How a potential on C6 polarizes the rest of 1,2,4,5-tetrazine

1,2,4,5-Tetrazine, C₂H₂N₄, is the planar ring N–N–CH–N–N–CH, numbered 1 to 6 in that order. The ring atoms lie on a circle in the yz plane, with z pointing from its centre to the middle of N1–N2 and numbers increasing from +z towards +y, and outside bonds are radial. Its bonds, and their symmetric copies, are N1–N2 = 1.31, N2–C3 = 1.33 and C–H = 1.09 Å. Ĥ is the Coulomb Hamiltonian of 6 π electrons (36 more are frozen) in 6 orbitals: π₁² π₂² π₃² of Hartree–Fock (RHF) in cc-pVDZ, and the 3 virtual π combinations closest to the STO-3G space. Its rounded integrals define a finite-basis problem, not the continuum one. Energies are in Eh, with totals counted from E(RHF) = −294.611 Eh. The Fock levels are π₁ −0.645, π₂ −0.489, π₃ −0.436 (31% each on C3 and C6), π₄ 0.112, π₅ 0.164 (35% each on C3 and C6) and π₆ 0.373 (19% each on C3 and C6). Percentages are uncertified weights of orbitals on atoms and, below, of vectors in excitations i → a of the RHF determinant (only the largest are listed).

ψ is the lowest of 52 ¹Ag states (in D₂h), with energy E₀. Let O_b be the number of π electrons on atom b, in Löwdin-orthogonalized projections of the valence STO-3G functions. Adding −εO_a to Ĥ, where a is C6, changes ⟨O_b⟩ by εR_b to first order. Bound R_b, first when b is N2. Bounds are rounded outwards. Widths are taken from the printed bounds; other table entries, intermediate steps and diagnostics use unrounded values.

As an exception, the self-response's ratio to the uncoupled one comes from the printed numbers. Its range is rounded outwards.

R_b = 2⟨f|K⁻¹|g⟩, where K = Ĥ − E₀, and f and g are the parts of O_aψ and O_bψ orthogonal to ψ. An untimed diagonalization, then verified, supplies ψ and the gap in K ⪰ Δ for each symmetry in which f has a part:
symmetry | states | lowest state | Δ | f consists of | ‖f‖ | ‖g‖ | ⟨f, g⟩
¹Ag | 51 | 25% π₃ → π₆ | 0.381 | 49% π₃ → π₆ and 43% π₁ → π₅ | 0.4037 | 0.2018 | −0.0815
¹B₂u | 43 | 63% π₃ → π₅ | 0.414 | 72% π₃ → π₅ and 21% π₁ → π₆ | 0.4378 | 0.361 | 0.0852

For any x and y, with residuals r = f − Kx and s = g − Ky, J = ⟨f, y⟩ + ⟨x, s⟩ is off by ⟨r|K⁻¹|s⟩. As ‖2K⁻¹ − 1/Δ‖ ≤ 1/Δ, R_b lies in 2J + (⟨r, s⟩ ± ‖r‖‖s‖)/Δ, summed over symmetries (Barnsley–Robinson). With x = y = 0 this is (−0.08147 ± 0.4037×0.2018)/0.381 + (0.08517 ± 0.4378×0.3610)/0.414 ≈ [−0.61, 0.59]. Taking x = f/ω, with f's mean excitation energy ω = 0.593 and 0.501, and y likewise, gives 0.0265 + (−0.001285 ± 0.05070×0.02535)/0.381 + (0.01048 ± 0.1254×0.1054)/0.414 ≈ [0.013, 0.084]. Later rows make J stationary in larger spaces: the span of O_cψ over all atoms c, or excitations of the determinant. Widths are relative to the uncertified R_b = 0.0554.
x and y | dimension | ms | 2J | centre shift | ± | R_b | relative width | R_a
x = y = 0 | 0 | 0.8 | 0 | −0.008 | 0.596 | [−0.61, 0.59] | 2170% | [0.00, 1.79]
x ∝ f, y ∝ g | 2 | 0.9 | 0.0265 | 0.0219 | 0.0353 | [0.013, 0.084] | 128% | [1.314, 1.405]
span of all O_cψ | 3 | 1 | 0.0255 | 0.0202 | 0.0327 | [0.012, 0.079] | 121% | [1.319, 1.400]
singles | 5 | 1 | 0.091 | −0.051 | 0.224 | [−0.19, 0.27] | 830% | [1.12, 1.87]
up to doubles | 30 | 0.9 | 0.059 | −0.008 | 0.169 | [−0.12, 0.22] | 614% | [1.19, 1.74]
up to triples | 63 | 0.9 | 0.0571 | −0.0045 | 0.01 | [0.042, 0.063] | 38% | [1.360, 1.398]
up to quadruples | 88 | 0.9 | 0.0554 | −0.0004 | 0.0053 | [0.049, 0.061] | 22% | [1.365, 1.382]
up to quintuples | 93 | 1 | 0.0553789 | −0.000017 | 0.000017 | [0.055344, 0.055379] | 0.063% | [1.368057, 1.368126]

2J is no bound off the diagonal: it is too high in the row 'singles' and too low in 'x ∝ f, y ∝ g'. The 3 vectors made from the correlated ψ give an interval 5.1 times narrower than the 30 excitations of the determinant.

For all atoms, beside the uncertified sum over uncoupled RHF orbitals:
b | bonds from C6 | ⟨f, g⟩ | uncoupled | x ∝ f, y ∝ g | span of all O_cψ | up to quintuples | first of all the trial spaces to fix the sign
C6 | 0 | 0.3546 | 1.391 | [1.314, 1.405] | [1.319, 1.400] | [1.368057, 1.368126] | x ∝ f, y ∝ g
N1, N5 | 1 | −0.1666 | −0.566 | [−0.641, −0.569] | [−0.635, −0.569] | [−0.611398, −0.611363] | x ∝ f, y ∝ g
N2, N4 | 2 | 0.0037 | 0.019 | [0.013, 0.084] | [0.012, 0.079] | [0.055344, 0.055379] | x ∝ f, y ∝ g
C3 | 3 | −0.0287 | −0.297 | [−0.292, −0.202] | [−0.287, −0.206] | [−0.256090, −0.256021] | x ∝ f, y ∝ g

The signs provably alternate with the number of bonds. By the best bounds on R_a, the self-response is 0.98 to 0.99 times the uncoupled one.